Contact forces on a line: energy bounds for ABCD with masses 3 : 2 : 1 : 4

Particles on a continuous line, at zero total momentum, have H = Σpᵢ²/2mᵢ − Σgᵢⱼ δ(xᵢ − xⱼ), with ħ = 1, masses m_A = 3, m_B = 2, m_C = 1 and m_D = 4, and couplings g_AB = 1, g_AC = 1, g_AD = −1, g_BC = 1, g_BD = 2 and g_CD = 1. Bound the bottom E of the spectrum of ABCD, and test its stability.

Bounds given as decimals are rounded outwards (lower ones down, upper ones up), and decimal values of ε down. Percentages come from the printed numbers.

Pairs. If the kinetic energy is shared out as Σaᵢⱼpᵢⱼ², with pᵢⱼ conjugate to xᵢ − xⱼ, each attractive pair contributes at least −g²/4a. With μ the reduced mass, the naive a = 1/(6μ) drops the pairs' overall motion, and Hall and Post's a = (mᵢ + mⱼ)/(2μΣm) does not. Their optimized version also mixes spectators' momenta into each pᵢⱼ (particles are numbered alphabetically). Percentages are gaps to the best upper bound, relative to its size.
The attractive pairs AB, AC, BC, BD and CD get a = (5/36, 2/9, 1/4, 1/8, 5/24) and E ≥ −9/5 − 9/8 − 1 − 8 − 6/5 = −105/8 (173%), or a = (5/24, 4/15, 9/40, 9/40, 5/16) and E ≥ −6/5 − 15/16 − 10/9 − 40/9 − 4/5 ≥ −8.494 (77%). With p₁₂ = (p₁ − p₂)/2 − (15/172)p₃ − (1/4)p₄, p₁₃ = (p₁ − p₃)/2 + (29/260)p₂ + (6/65)p₄, p₂₃ = (p₂ − p₃)/2 + (22/115)p₁ + (67/230)p₄, p₂₄ = (p₂ − p₄)/2 − (1/41)p₁ − (7/82)p₃ and p₃₄ = (p₃ − p₄)/2 − (23/108)p₁ − (37/108)p₂, the shares can be a = (0.24543, 0.30587, 0.28044, 0.34046, 0.27703), rounded down, and E ≥ −6.568 (37%).

Orderings. Cut space into the orderings of the particles, and split each contact's g into shares y and y′ for the two orderings that meet there. In one ordering, give the particles numbers u that step up by y from left to right. Completing the squares |∂ᵢΨ + 2mᵢuᵢΨ|², with Σmu shifted to 0, absorbs those shares and leaves the energy ε = −2[Σmu² − (Σmu)²/Σm], so E ≥ min ε. One choice is y = g/2. Another is Barta's, 2mᵢuᵢ = −∂ᵢ ln ψ for ψ = exp(−Σκᵢⱼ|xᵢ − xⱼ|) with κ = μg, and then ε is ψ's local energy. Mirror images are counted together.
Here κ = 6/5 (AB), 3/4 (AC), −12/7 (AD), 2/3 (BC), 8/3 (BD) and 4/5 (CD).
ordering | ε for y = g/2 | 2mu from ψ | its ε
ABCD | −41/5 | −33/140, −32/15, 37/60, 184/105 | −1.722
ABDC | −54/5 | −33/140, −32/15, 16/105, 133/60 | −3.607
ACBD | −289/20 | −33/140, −43/60, −4/5, 184/105 | −0.810
ACDB | −201/20 | −33/140, −43/60, −376/105, 68/15 | −7.007
ADBC | −5 | −33/140, −544/105, 16/5, 133/60 | −8.382
ADCB | −14/5 | −33/140, −544/105, 53/60, 68/15 | −8.893
BACD | −141/20 | −68/15, 303/140, 37/60, 184/105 | −6.493
BADC | −6/5 | −68/15, 303/140, 16/105, 133/60 | −8.379
BCAD | −49/20 | −68/15, −53/60, 513/140, 184/105 | −8.150
BDAC | −61/20 | −68/15, 376/105, −177/140, 133/60 | −9.464
CABD | −221/20 | −133/60, 177/140, −4/5, 184/105 | −3.268
CBAD | −9/5 | −133/60, −16/5, 513/140, 184/105 | −7.639
Halving is limited by ACBD, where u = (0, 1/2, 1, 2) and E ≥ −2[73/4 − (21/2)²/10] = −289/20 (201%). Barta's choice is limited by BDAC, and gives E ≥ −9.464 (97%).

Best shares. Maximizing min ε, with y + y′ ≥ g at each contact, is a convex problem, whose solution is rounded here. The last column compares its multipliers with the orderings' probabilities in the best one-term trial state, each rounded so that they add up to 1.
ordering | y | ε | probability
ABCD | −0.05, 0.82, 0.27 | −5.183 | 0.057 / 0.087
ABDC | −0.24, 0.91, 0.73 | −5.150 | 0.121 / 0.144
ACBD | 0.03, 0.18, 0.89 | −5.154 | 0.075 / 0.147
ACDB | 0, 0.27, 1.11 | −5.252 | 0.093 / 0.121
ADBC | −0.45, 1.09, 0.36 | −5.213 | 0.130 / 0.109
ADCB | −0.45, 0.73, 0.64 | −5.142 | 0.069 / 0.054
BACD | 1.05, 0.2, 0.11 | −5.172 | 0.042 / 0.031
BADC | 1.24, −0.48, 0.89 | −5.146 | 0.077 / 0.050
BCAD | 0.66, 0.8, −0.55 | −5.218 | 0.038 / 0.023
BDAC | 1.16, −0.52, 1 | −5.154 | 0.127 / 0.085
CABD | 0.97, −0.17, 0.84 | −5.214 | 0.099 / 0.103
CBAD | 0.34, 1.17, −0.55 | −5.136 | 0.072 / 0.046
So E ≥ −5.252, and with six decimals in y, E ≥ −5.178 (7.9%, 0.09 s).

Upper bounds. The state exp(−Σ c × gap between neighbours) is continuous if each rate c depends only on the two groups that the gap separates, and an ordering then has weight Π1/c, as does its mirror image.
Barta's ψ has c = 33/140 (A|BCD), 68/15 (B|ACD), 133/60 (C|ABD), 184/105 (D|ABC), 199/84 (AB|CD), 20/21 (AC|BD) and 65/12 (AD|BC), and the weighted mean of its unrounded ε gives E ≤ −3.307. Rates (1.4, 4, 2, 3.3, 3.7, 2.2, 4.9) give −4.637, and a sum of six such terms gives −4.801 (7.1 s).

Result. The same method bounds the fragments, whose energies are the break-up thresholds. For the whole cluster, −5.178 ≤ E ≤ −4.801. The thresholds obey E(BCD) ≥ −4.011, E(ABD) ≥ −3.127, E(BD) + E(AC) ≥ −3.042 and E(ABC) ≥ −1.733, and the rest are no lower than the last, so ABCD is stable by at least 0.79.